Bosons with attraction between neighbours on the ladder with unequal legs at filling 1

Each site of the infinite ladder with unequal legs (one leg of A sites and one of B sites) holds any number of bosons, n = b†b. An A site (1/2 of all) has 2 AA bonds and 1 rung bond, and a B site has 2 BB bonds and 1 rung bond.
H = −Σ_AA K_ij − ½ Σ_BB K_ij − Σ_rung K_ij − ¼ Σ_AA n_i n_j − (1/8) Σ_BB n_i n_j − ¼ Σ_rung n_i n_j + Σ u_i, with K_ij = b_i†b_j + h.c. and u = (5/2)n(n − 1), to which B sites add (3/2)n.
Bound e, the lowest energy per site at mean density ⟨n⟩ = 1.

Bounds and percentage ranges are rounded outwards (lower ends down, upper ends up). Gaps and other percentages come from the printed numbers.

Anderson's bound writes H as a sum of overlapping cluster Hamiltonians h, each at least its lowest level. A chemical potential handles the density: replacing u by v = u − 0.6n shifts e by −0.6. Each h conserves N = Σ n, so small N can be diagonalized (levels at or near the minimum are rounded down, to certified floors). For the tail of large N, h is bounded by a sum of one-site floors, since ±K_ij ≤ n_i + n_j, and 2n_i n_j ≤ n_i² + n_j².
An AA bond has h = −K₁₂ − ¼n₁n₂ + (1/3)(v₁ + v₂). On |1, 1⟩, |2, 0⟩ (symmetrized) it is [−0.65, −2; −2, 19/15]. For N = 0…4 the lowest levels are 0, −1.2, −1.9095, −1.9089, −1.248. For whole n the floor is (17/24)n² − (61/30)n ≥ 2n − 5.725 on each end, so h ≥ 2N − 11.45, which is at least −1.45 from N = 5 on.
A BB bond has h = −½K₁₂ − (1/8)n₁n₂ + ¼(v₁ + v₂). On |1, 1⟩, |2, 0⟩ (symmetrized) it is [0.325, −1; −1, 1.7]. For N = 0…2 the lowest levels are 0, −0.2751, −0.201. For whole n the floor is 0.5625n² − 0.9n ≥ 0.7n − 1.0375 on each end, so h ≥ 0.7N − 2.075, which is at least 0.025 from N = 3 on.
A rung bond, from A to B, has h = −K₁₂ − ¼n₁n₂ + (1/3)v₁ + ½v₂. On |0, 2⟩, |1, 1⟩, |2, 0⟩ it is [3.4, −√2, 0; −√2, 0, −√2; 0, −√2, 19/15]. For N = 0…3 the lowest levels are 0, −0.926, −1.2322, −0.679. For whole n the floor is (17/24)n² − (61/30)n ≥ 2n − 5.725 on A and 1.125n² − 1.8n ≥ 2n − 3.1 on B, so h ≥ 2N − 8.825, which is at least −0.825 from N = 4 on.
So e ≥ 0.6 + 1/2 × (−1.9095) + 1/2 × (−0.2751) + 1/2 × (−1.2322) ≥ −1.109.

For the star of bonds around an A site, let h be 0.63u − 0.95n at the centre, plus the mean of 0.29u − 0.12n − K − 0.25n n_centre over its 2 AA neighbours, plus 0.33u − 0.46n − 0.61K − 0.0125n n_centre for its rung neighbour. For N = 0…9 the lowest levels are 0, −1.528, −2.263, −2.752, −3.014, −3.0184, −2.773, −2.277, −1.525, −0.523. For whole n the floor is 1.44375n² − 4.135n ≥ 1.2n − 4.895 on the centre, 0.3n² − 0.9225n ≥ 1.2n − 3.69 on each of 2 tips and 0.81875n² − 1.4n ≥ 1.2n − 1.925 on one tip, so h ≥ 1.2N − 14.2, which is at least −2.2 from N = 10 on.
For the star of bonds around a B site, let h be 0.47u − 0.33n at the centre, plus the mean of 0.2u − 0.16n − 0.5K − 0.125n n_centre over its 2 BB neighbours, plus 0.08u + 0.12n − 0.39K − 0.2375n n_centre for its rung neighbour. For N = 0…7 the lowest levels are 0, −0.309, −0.511, −0.615, −0.6171, −0.493, −0.238, 0.136, and none is below 0.628 from there to N = 10. For whole n the floor is 0.99375n² − 1.69n ≥ 0.6n − 1.29625 on the centre, 0.21875n² − 0.43n ≥ 0.6n − 1.185 on each of 2 tips and 0.08125n² − 0.47n ≥ 0.6n − 3.50875 on one tip, so h ≥ 0.6N − 7.175, which is at least −0.575 from N = 11 on.
The stars add up to H with u replaced by u − 0.95n, so e ≥ 0.95 + 1/2 × (−3.0184) + 1/2 × (−0.6171) ≥ −0.868.

Trial states bound e from above. The best Gutzwiller product of one-site states that was found has probabilities P(0), P(1), … ≈ 0.121, 0.560, 0.284, 0.033, 0.002, <0.001, … with |⟨b⟩| = 1.01 on A, and 0.326, 0.586, 0.085, 0.003, <0.001, … with |⟨b⟩| = 0.78 on B. From its unrounded amplitudes, on-site energy 1.7916, neighbours' interaction −0.3452 and hopping −2.1055 give e ≤ −0.659. Products of clusters of 2 sites, holding all the rung bonds, give −0.686. Matrix-product states of bond dimension 2, 4, 8 and 12 give −0.734, −0.753, −0.758 and −0.759.

In the table, a cluster's bonds first have equal weights within a class, each with its share of its ends. Then each u, n, K_ij and n_i n_j gets its own weight. The chemical potential is optimized for every entry. Sectors up to the listed N are certified one by one, on symmetric states, which hold the lowest level by Perron–Frobenius. A double star is a bond and every bond that touches it. 'With all neighbours' adds every adjacent site, and all bonds among them. An asterisk means that the tail's floor is reached, so a higher N could do better. Gaps from the reweighted bounds to −0.759 are relative to T = 2.14, the size of the hopping energy in the matrix-product state.
clusters | sites | N ≤ | states in the largest sector | e ≥ (equal) | e ≥ (reweighted) | gap | seconds
bonds | 2, 2, 2 | 24 | 25 | −1.109 | −1.063 | 14% | 0.3
stars | 4, 4 | 10 | 161 | −0.891 | −0.867* | 5.0% | 0.4
4-rings | 4 | 10 | 146 | −0.912 | −0.912 | 7.1% | 0.08
double stars | 6, 6, 6 | 18 | 16852 | −0.852 | −0.820 | 2.9% | 24
two 4-rings on one bond | 6 | 15 | 7872 | −0.839 | −0.830 | 3.3% | 2
bonds with all neighbours | 6, 6, 6 | 18 | 17017 | −0.837 | −0.817* | 2.7% | 18

For the bonds with all neighbours, leaving the weights of n, of u or of the bonds unoptimized gives −0.823, −0.829 or −0.832. With all weights free, also making equivalent sites agree on every P(n) up to n = 4 adds nothing visible. Thus −0.817 ≤ e ≤ −0.759, and the Gutzwiller bound is too high by 4.6% to 7.4% of T.

With the hopping scaled by s, using reweighted two 4-rings on one bond:
s | e ≥ | Gutzwiller e ≤ | its largest |⟨b⟩|
1/4 | 0.371 | 0.438 | 0
1/2 | 0.122 | 0.259 | 0.82
3/4 | −0.311 | −0.157 | 0.95
5/4 | −1.389 | −1.202 | 1.04
3/2 | −1.971 | −1.771 | 1.06
2 | −3.177 | −2.954 | 1.09
As e is concave in s, the true hopping energy at s = 1 is at least (−3.177 + 0.759)/1 = −2.418 and at most (−0.759 + 0.311)/0.25 = −1.792.